Concavity in a coupling for Rydberg atoms with blockade on the complete bipartite graph of 3 + 3 sites

The bonds ⟨ij⟩ are 1–4, 1–5, 1–6, 2–4, 2–5, 2–6, 3–4, 3–5, 3–6. Each atom is 0 or 1 (excited, at energy δ), and bonded atoms are never both excited. Each allowed flip has amplitude −g. Bound the lowest eigenvalue E(δ) over the whole range given, and at its midpoint the ground-state mean O of dH/dδ, which is the number of excited sites.
  (a) g = 2; −1 ≤ δ ≤ 3
  (b) g = 1; −5 ≤ δ ≤ −1
  (c) g = 2; −3 ≤ δ ≤ 1
  (d) g = 1; −4 ≤ δ ≤ 0

Bounds are rounded outwards (lower ones down, upper ones up). Percentages come from the rounded numbers as printed.

(a) No off-diagonal element is positive, so by Perron–Frobenius some ground state is nonnegative and has every symmetry. Up to the site permutations (1 4 2 5 3 6) and (1 2), the amplitudes (with their weights) are ψ₁ on 000000 (1), ψ₂ on 100000 (6), ψ₃ on 110000 (6), ψ₄ on 111000 (2). The weight w counts the configurations that share an amplitude. H is symmetric for the squared norm Σ wψ², and ⟨H⟩ = Σ wψ(Hψ)/Σ wψ². On the amplitudes, H acts as
  (Hψ)₁ = −12ψ₂
  (Hψ)₂ = −2ψ₁ + δψ₂ − 4ψ₃
  (Hψ)₃ = −4ψ₂ + 2δψ₃ − 2ψ₄
  (Hψ)₄ = −6ψ₃ + 3δψ₄

For any positive ψ, the lowest level is a weighted average of the entry-by-entry ratios Hψ/ψ, as the overlap of ψ with that nonnegative ground state shows. So the least ratio is a lower bound (Barta). Barta's bound at the two ends:
  at δ = −1, ψ = (59, 40, 42, 49) gives Hψ = (−480, −326, −342, −399) and E ≥ −8.15
  at δ = 3, ψ = (25, 9, 4, 2) gives Hψ = (−108, −39, −16, −6) and E ≥ −13/3 ≥ −4.34
A minimum of linear functions is concave, so in between E lies above the chord through these bounds: E ≥ −7.1975 + 0.9525δ.

The trial state (11, 5, 3, 2) gives
  E ≤ [−660 − 1020 − 432 − 72 + (150 + 108 + 24)δ]/(121 + 150 + 54 + 8) = (−2184 + 282δ)/333,
so −6.245 ≤ E(1) ≤ −5.71. The midpoint's ground state is a trial state at both ends, so E(midpoint ± s) ≤ E(midpoint) ± sO. Thus (−4.34 + 5.71)/2 ≤ O ≤ (−5.71 + 8.15)/2, or 0.685 ≤ O ≤ 1.220. Numerically (uncertified) E(1) ≈ −5.719 and O ≈ 0.904, so the range is 59% of |O|.

(b) Now
  (Hψ)₁ = −6ψ₂
  (Hψ)₂ = −ψ₁ + δψ₂ − 2ψ₃
  (Hψ)₃ = −2ψ₂ + 2δψ₃ − ψ₄
  (Hψ)₄ = −3ψ₃ + 3δψ₄

Barta's bound at the two ends:
  at δ = −5, ψ = (1, 2, 9, 46) gives Hψ = (−12, −29, −140, −717) and E ≥ −717/46 ≥ −15.59
  at δ = −1, ψ = (29, 24, 33, 50) gives Hψ = (−144, −119, −164, −249) and E ≥ −4.98
The chord gives E ≥ −2.3275 + 2.6525δ.

The trial state (1, 1, 3, 10) gives
  E ≤ [−6 − 42 − 216 − 180 + (6 + 108 + 600)δ]/(1 + 6 + 54 + 200) = (−444 + 714δ)/261,
so −10.285 ≤ E(−3) ≤ −9.9. The ends then give (−4.98 + 9.9)/2 ≤ O ≤ (−9.9 + 15.59)/2, or 2.460 ≤ O ≤ 2.845. Numerically E(−3) ≈ −9.914 and O ≈ 2.740, so the range is 14% of |O|.

(c) Now
  (Hψ)₁ = −12ψ₂
  (Hψ)₂ = −2ψ₁ + δψ₂ − 4ψ₃
  (Hψ)₃ = −4ψ₂ + 2δψ₃ − 2ψ₄
  (Hψ)₄ = −6ψ₃ + 3δψ₄

Barta's bound at the two ends:
  at δ = −3, ψ = (9, 9, 16, 31) gives Hψ = (−108, −109, −194, −375) and E ≥ −97/8 ≥ −12.13
  at δ = 1, ψ = (23, 11, 7, 5) gives Hψ = (−132, −63, −40, −27) and E ≥ −132/23 ≥ −5.74
The chord gives E ≥ −7.3375 + 1.5975δ.

The trial state (9, 6, 6, 7) gives
  E ≤ [−648 − 1512 − 1368 − 504 + (216 + 432 + 294)δ]/(81 + 216 + 216 + 98) = (−4032 + 942δ)/611,
so −8.935 ≤ E(−1) ≤ −8.14. The ends then give (−5.74 + 8.14)/2 ≤ O ≤ (−8.14 + 12.13)/2, or 1.200 ≤ O ≤ 1.995. Numerically E(−1) ≈ −8.144 and O ≈ 1.587, so the range is 50% of |O|.

(d) Now
  (Hψ)₁ = −6ψ₂
  (Hψ)₂ = −ψ₁ + δψ₂ − 2ψ₃
  (Hψ)₃ = −2ψ₂ + 2δψ₃ − ψ₄
  (Hψ)₄ = −3ψ₃ + 3δψ₄

Barta's bound at the two ends:
  at δ = −4, ψ = (2, 3, 12, 50) gives Hψ = (−18, −38, −152, −636) and E ≥ −12.72
  at δ = 0, ψ = (46, 26, 21, 19) gives Hψ = (−156, −88, −71, −63) and E ≥ −78/23 ≥ −3.40
The chord gives E ≥ −3.4 + 2.33δ.

The trial state (2, 2, 5, 12) gives
  E ≤ [−24 − 144 − 480 − 360 + (24 + 300 + 864)δ]/(4 + 24 + 150 + 288) = (−1008 + 1188δ)/466,
so −8.060 ≤ E(−2) ≤ −7.26. The ends then give (−3.4 + 7.26)/2 ≤ O ≤ (−7.26 + 12.72)/2, or 1.930 ≤ O ≤ 2.730. Numerically E(−2) ≈ −7.267 and O ≈ 2.523, so the range is 32% of |O|.